Both sides of a second-order energy for a Hulthén potential with exponential terms

(a) A particle in three dimensions has H = −∇² + V with V = −3/(e^r − 1) (ħ²/2m = 1). E₀ is its lowest energy. The ground state has no node, so work among s states. On u = rψ, with u(0) = 0, H acts as −u″ + Vu. Put z = 1 − e^(−r) ∈ (0, 1), so that z′ = 1 − z and V = 3 − 3/z. Adding εO to V, with O = 1 − 2z + z² and small ε > 0, changes E₀ by ε⟨O⟩ − ε²χ to second order. Enclose χ.
(b) As in (a), with V = −4/(e^r − 1) (which becomes 4 − 4/z).
(c) As in (a), with V = −5/(e^r − 1) (which becomes 5 − 5/z).

Bounds are rounded outwards (lower ones down, upper ones up). Percentages come from the rounded numbers as printed.

(a) This is the Hulthén problem, with the state φ = z e^(−r) and a gap Δ = 1 above it in its sector. Averaging over the normalized φ², ⟨zⁿ⁺¹⟩/⟨zⁿ⟩ = (n + 3)/(n + 5), so ⟨z⟩ = 3/5, ⟨z²⟩ = 2/5, ⟨z³⟩ = 2/7 and ⟨z⁴⟩ = 3/14. Then Q = O − ⟨O⟩ = 4/5 − 2z + z² has the variance ⟨16/25 − 16z/5 + 28z²/5 − 4z³ + z⁴⟩ = 16/25 − 48/25 + 56/25 − 8/7 + 3/14 = 11/350, and χ = (Qφ, (H − E₀)⁻¹Qφ) ≤ ⟨Q²⟩/Δ = 11/350 < 0.03143.

For any g let J = 2⟨gQ⟩ − ⟨g′²⟩, with g′ = dg/dr, and Rφ = Qφ − (H − E₀)gφ. Then ⟨R⟩ = 0 and χ − J = (Rφ, (H − E₀)⁻¹Rφ), so J ≤ χ ≤ J + ⟨R²⟩/Δ.

Take g = −z/5, so that R = −2/(5z) + 11/5 − 3z + z². With ⟨1/z²⟩ = 6 and ⟨1/z⟩ = 2 as well,
  ⟨gQ⟩ = ⟨−4z/25 + 2z²/5 − z³/5⟩ = −12/125 + 4/25 − 2/35 = 6/875
  ⟨g′²⟩ = ⟨1/25 − 2z/25 + z²/25⟩ = 1/25 − 6/125 + 2/125 = 1/125
  ⟨R²⟩ = ⟨4/(25z²) − 44/(25z) + 181/25 − 14z + 67z²/5 − 6z³ + z⁴⟩ = 24/25 − 88/25 + 181/25 − 42/5 + 134/25 − 12/7 + 3/14 = 7/50
so χ ≥ 12/875 − 1/125 = 1/175 > 0.00571 and χ ≤ 1/175 + 7/50 = 51/350 < 0.14572.

Take g = −z²/5, so that R = −2/5 + 8z/5 − 7z²/5. With the same moments,
  ⟨gQ⟩ = ⟨−4z²/25 + 2z³/5 − z⁴/5⟩ = −8/125 + 4/35 − 3/70 = 13/1750
  ⟨g′²⟩ = ⟨4z²/25 − 8z³/25 + 4z⁴/25⟩ = 8/125 − 16/175 + 6/175 = 6/875
  ⟨R²⟩ = ⟨4/25 − 32z/25 + 92z²/25 − 112z³/25 + 49z⁴/25⟩ = 4/25 − 96/125 + 184/125 − 32/25 + 21/50 = 1/250
so χ ≥ 13/875 − 6/875 = 1/125 = 0.008 and χ ≤ 1/125 + 1/250 = 3/250 = 0.012.

So 0.00800 ≤ χ ≤ 0.01200, a gap of 44% of χ itself. Numerically (uncertified) χ ≈ 0.009000. On the same scale the lower bounds 0.00571 and 0.00800 miss it by 37% and 11%, and the upper bounds 0.03143, 0.14572 and 0.01200 by 249%, 1519% and 33%.

(b) This is the Hulthén problem, with the state φ = z e^(−3r/2) and a gap Δ = 9/4 above it in its sector. Averaging over the normalized φ², ⟨zⁿ⁺¹⟩/⟨zⁿ⟩ = (n + 3)/(n + 6), so ⟨z⟩ = 1/2, ⟨z²⟩ = 2/7, ⟨z³⟩ = 5/28 and ⟨z⁴⟩ = 5/42. Then Q = O − ⟨O⟩ = 5/7 − 2z + z² has the variance ⟨25/49 − 20z/7 + 38z²/7 − 4z³ + z⁴⟩ = 25/49 − 10/7 + 76/49 − 5/7 + 5/42 = 11/294, and χ = (Qφ, (H − E₀)⁻¹Qφ) ≤ ⟨Q²⟩/Δ = 22/1323 < 0.01663.

Take g = −z/6, so that R = −1/(3z) + 43/21 − 3z + z². With ⟨1/z²⟩ = 10 and ⟨1/z⟩ = 5/2 as well,
  ⟨gQ⟩ = ⟨−5z/42 + z²/3 − z³/6⟩ = −5/84 + 2/21 − 5/168 = 1/168
  ⟨g′²⟩ = ⟨1/36 − z/18 + z²/36⟩ = 1/36 − 1/36 + 1/126 = 1/126
  ⟨R²⟩ = ⟨1/(9z²) − 86/(63z) + 2731/441 − 272z/21 + 275z²/21 − 6z³ + z⁴⟩ = 10/9 − 215/63 + 2731/441 − 136/21 + 550/147 − 15/14 + 5/42 = 10/49
so χ ≥ 1/84 − 1/126 = 1/252 > 0.00396 and χ ≤ 1/252 + 40/441 = 167/1764 < 0.09468.

Take g = −z²/6, so that R = −2/7 + 4z/3 − 4z²/3. With the same moments,
  ⟨gQ⟩ = ⟨−5z²/42 + z³/3 − z⁴/6⟩ = −5/147 + 5/84 − 5/252 = 5/882
  ⟨g′²⟩ = ⟨z²/9 − 2z³/9 + z⁴/9⟩ = 2/63 − 5/126 + 5/378 = 1/189
  ⟨R²⟩ = ⟨4/49 − 16z/21 + 160z²/63 − 32z³/9 + 16z⁴/9⟩ = 4/49 − 8/21 + 320/441 − 40/63 + 40/189 = 4/1323
so χ ≥ 5/441 − 1/189 = 8/1323 > 0.00604 and χ ≤ 8/1323 + 16/11907 = 88/11907 < 0.00740.

So 0.00604 ≤ χ ≤ 0.00740, a gap of 21% of χ itself. Numerically (uncertified) χ ≈ 0.006479. On the same scale the lower bounds 0.00396 and 0.00604 miss it by 39% and 6.8%, and the upper bounds 0.01663, 0.09468 and 0.00740 by 157%, 1361% and 14%.

(c) This is the Hulthén problem, with the state φ = z e^(−2r) and a gap Δ = 63/16 above it in its sector. Averaging over the normalized φ², ⟨zⁿ⁺¹⟩/⟨zⁿ⟩ = (n + 3)/(n + 7), so ⟨z⟩ = 3/7, ⟨z²⟩ = 3/14, ⟨z³⟩ = 5/42 and ⟨z⁴⟩ = 1/14. Then Q = O − ⟨O⟩ = 9/14 − 2z + z² has the variance ⟨81/196 − 18z/7 + 37z²/7 − 4z³ + z⁴⟩ = 81/196 − 54/49 + 111/98 − 10/21 + 1/14 = 23/588, and χ = (Qφ, (H − E₀)⁻¹Qφ) ≤ ⟨Q²⟩/Δ = 92/9261 < 0.00994.

Take g = −z/10, so that R = −1/(5z) + 54/35 − 27z/10 + z². With ⟨1/z²⟩ = 15 and ⟨1/z⟩ = 3 as well,
  ⟨gQ⟩ = ⟨−9z/140 + z²/5 − z³/10⟩ = −27/980 + 3/70 − 1/84 = 1/294
  ⟨g′²⟩ = ⟨1/100 − z/50 + z²/100⟩ = 1/100 − 3/350 + 3/1400 = 1/280
  ⟨R²⟩ = ⟨1/(25z²) − 108/(175z) + 4239/1225 − 1528z/175 + 7263z²/700 − 27z³/5 + z⁴⟩ = 3/5 − 324/175 + 4239/1225 − 4584/1225 + 21789/9800 − 9/14 + 1/14 = 233/1960
so χ ≥ 1/147 − 1/280 = 19/5880 > 0.00323 and χ ≤ 19/5880 + 466/15435 = 4127/123480 < 0.03343.

Take g = z/40 − 3z²/16, so that R = 1/(20z) − 99/140 + 23z/10 − 2z². With the same moments,
  ⟨gQ⟩ = ⟨9z/560 − 191z²/1120 + 2z³/5 − 3z⁴/16⟩ = 27/3920 − 573/15680 + 1/21 − 3/224 = 43/9408
  ⟨g′²⟩ = ⟨1/1600 − z/50 + 143z²/800 − 3z³/10 + 9z⁴/64⟩ = 1/1600 − 3/350 + 429/11200 − 1/28 + 9/896 = 3/640
  ⟨R²⟩ = ⟨1/(400z²) − 99/(1400z) + 14309/19600 − 2417z/700 + 5683z²/700 − 46z³/5 + 4z⁴⟩ = 3/80 − 297/1400 + 14309/19600 − 7251/4900 + 17049/9800 − 23/21 + 2/7 = 17/2940
so χ ≥ 43/4704 − 3/640 = 419/94080 > 0.00445 and χ ≤ 419/94080 + 68/46305 < 0.00593.

So 0.00445 ≤ χ ≤ 0.00593, a gap of 32% of χ itself. Numerically (uncertified) χ ≈ 0.004578. On the same scale the lower bounds 0.00323 and 0.00445 miss it by 29% and 2.8%, and the upper bounds 0.00994, 0.03343 and 0.00593 by 117%, 630% and 30%.